Twelve impenetrable particles of unequal masses

Point particles of masses 2, 4, 2, 3, 3, 4, 3, 2, 3, 3, 3 and 4 keep that order in a hard box of length 1. H = −Σ(1/mᵢ)∂ᵢ², and ψ vanishes at every contact, so this is a billiard in a 12-simplex. Bound its ground energy E, in units of π².

Bounds are rounded outwards (lower ones down, upper ones up). Percentages come from the printed bounds.

Equal masses m are free fermions with E = 650/m, and adding mass lowers E, so 325/2 ≤ E ≤ 325.

Let s₀, …, s₁₂ be the gaps. Their product φ is positive, and its local energy Hφ/φ, whose minimum is a lower bound (Barta), is 1/(s₀s₁) + 1/(2s₁s₂) + 1/(s₂s₃) + 2/(3s₃s₄) + 2/(3s₄s₅) + 1/(2s₅s₆) + 2/(3s₆s₇) + 1/(s₇s₈) + 2/(3s₈s₉) + 2/(3s₉s₁₀) + 2/(3s₁₀s₁₁) + 1/(2s₁₁s₁₂). Apply AM–GM with the weights (8, 3, 7, 4, 5, 4, 5, 6, 5, 5, 5, 6)/63. The resulting monomial is least at s = (8, 11, 10, 11, 9, 9, 9, 11, 11, 10, 10, 11, 6)/126, so π²E ≥ 8×63³/(6⁶·8⁸·9²⁷·10³⁰·11⁵⁵·12¹³·14⁷·15²⁵·16¹²·24⁶)^(1/63), or E ≥ 140.0.

Dropping the kinetic energy of every (k + 1)-th particle turns it into a wall that may stand anywhere. A block between walls costs e/length², and by Hölder the blocks together cost at least (Σ∛e)³. Unequal blocks are triangles and tetrahedra, certified by finite elements. Their e and all cube roots are rounded down.

k | frozen particles | blocks' masses and e | cost
1 | 1, 3, 5, 7, 9, 11 | (4) 1/4; (3) 1/3; (4) 1/4; (2) 1/2; (3) 1/3; (4) 1/4 | (0.629 + 0.693 + 0.629 + 0.793 + 0.693 + 0.629)³ ≥ 67.22
1 | 2, 4, 6, 8, 10, 12 | (2) 1/2; (2) 1/2; (3) 1/3; (3) 1/3; (3) 1/3; (3) 1/3 | (0.793 + 0.793 + 0.693 + 0.693 + 0.693 + 0.693)³ ≥ 82.76
2 | 1, 4, 7, 10 | (4, 2) 1.821; (3, 4) 1.450; (2, 3) 2.062; (3, 4) 1.450 | (1.221 + 1.131 + 1.272 + 1.131)³ ≥ 107.5
2 | 2, 5, 8, 11 | (2) 1/2; (2, 3) 2.062; (4, 3) 1.450; (3, 3) 5/3; (4) 1/4 | (0.793 + 1.272 + 1.131 + 1.185 + 0.629)³ ≥ 125.7
2 | 3, 6, 9, 12 | (2, 4) 1.821; (3, 3) 5/3; (3, 2) 2.062; (3, 3) 5/3 | (1.221 + 1.185 + 1.272 + 1.185)³ ≥ 115.0
3 | 1, 5, 9 | (4, 2, 3) 4.873; (4, 3, 2) 4.953; (3, 3, 4) 4.237 | (1.695 + 1.704 + 1.618)³ ≥ 126.2
3 | 2, 6, 10 | (2) 1/2; (2, 3, 3) 5.427; (3, 2, 3) 5.325; (3, 4) 1.450 | (0.793 + 1.757 + 1.746 + 1.131)³ ≥ 159.8
3 | 3, 7, 11 | (2, 4) 1.821; (3, 3, 4) 4.237; (2, 3, 3) 5.427; (4) 1/4 | (1.221 + 1.618 + 1.757 + 0.629)³ ≥ 142.6
3 | 4, 8, 12 | (2, 4, 2) 5.861; (3, 4, 3) 4.304; (3, 3, 3) 14/3 | (1.802 + 1.626 + 1.671)³ ≥ 132.5

Each particle moves in k of its k + 1 rows, so E ≥ 67.22 + 82.76 ≥ 149.9, E ≥ (107.5 + 125.7 + 115.0)/2 ≥ 174.1 and E ≥ (126.2 + 159.8 + 142.6 + 132.5)/3 ≥ 187.0. From above, try Πsᵃ, with a power a for each gap.

gap | adjacent Σ1/m | a | Σ(1/m)/(2a − 1) | mean s
s₀ | 1/2 | 5/4 | 1/3 | 3.5/50.5 = 0.069
s₁ | 1/2 + 1/4 = 3/4 | 3/2 | 3/8 | 4/50.5 = 0.079
s₂ | 1/4 + 1/2 = 3/4 | 3/2 | 3/8 | 4/50.5 = 0.079
s₃ | 1/2 + 1/3 = 5/6 | 3/2 | 5/12 | 4/50.5 = 0.079
s₄ | 1/3 + 1/3 = 2/3 | 3/2 | 1/3 | 4/50.5 = 0.079
s₅ | 1/3 + 1/4 = 7/12 | 3/2 | 7/24 | 4/50.5 = 0.079
s₆ | 1/4 + 1/3 = 7/12 | 3/2 | 7/24 | 4/50.5 = 0.079
s₇ | 1/3 + 1/2 = 5/6 | 3/2 | 5/12 | 4/50.5 = 0.079
s₈ | 1/2 + 1/3 = 5/6 | 3/2 | 5/12 | 4/50.5 = 0.079
s₉ | 1/3 + 1/3 = 2/3 | 3/2 | 1/3 | 4/50.5 = 0.079
s₁₀ | 1/3 + 1/3 = 2/3 | 3/2 | 1/3 | 4/50.5 = 0.079
s₁₁ | 1/3 + 1/4 = 7/12 | 3/2 | 7/24 | 4/50.5 = 0.079
s₁₂ | 1/4 | 1 | 1/4 | 3/50.5 = 0.059

With Σ(2a + 1) = 50.5 and the fourth column's sum, Dirichlet's integral gives π²E ≤ 49.5×48.5×(107/24)/4. A polynomial factor improves on it:

degree | terms | E ≤ | excess over 187.0 | time
0 | 1 | 271.2 | 45% | 6 ms
1 | 13 | 269.0 | 44% | 7 ms
2 | 91 | 249.4 | 33% | 20 ms
3 | 455 | 244.5 | 31% | 0.5 s

So 187.0 ≤ E ≤ 244.5, where the lower bound is that of k = 3. The last trial state has the mean gaps (0.070, 0.081, 0.081, 0.084, 0.078, 0.075, 0.075, 0.084, 0.084, 0.078, 0.078, 0.075, 0.057).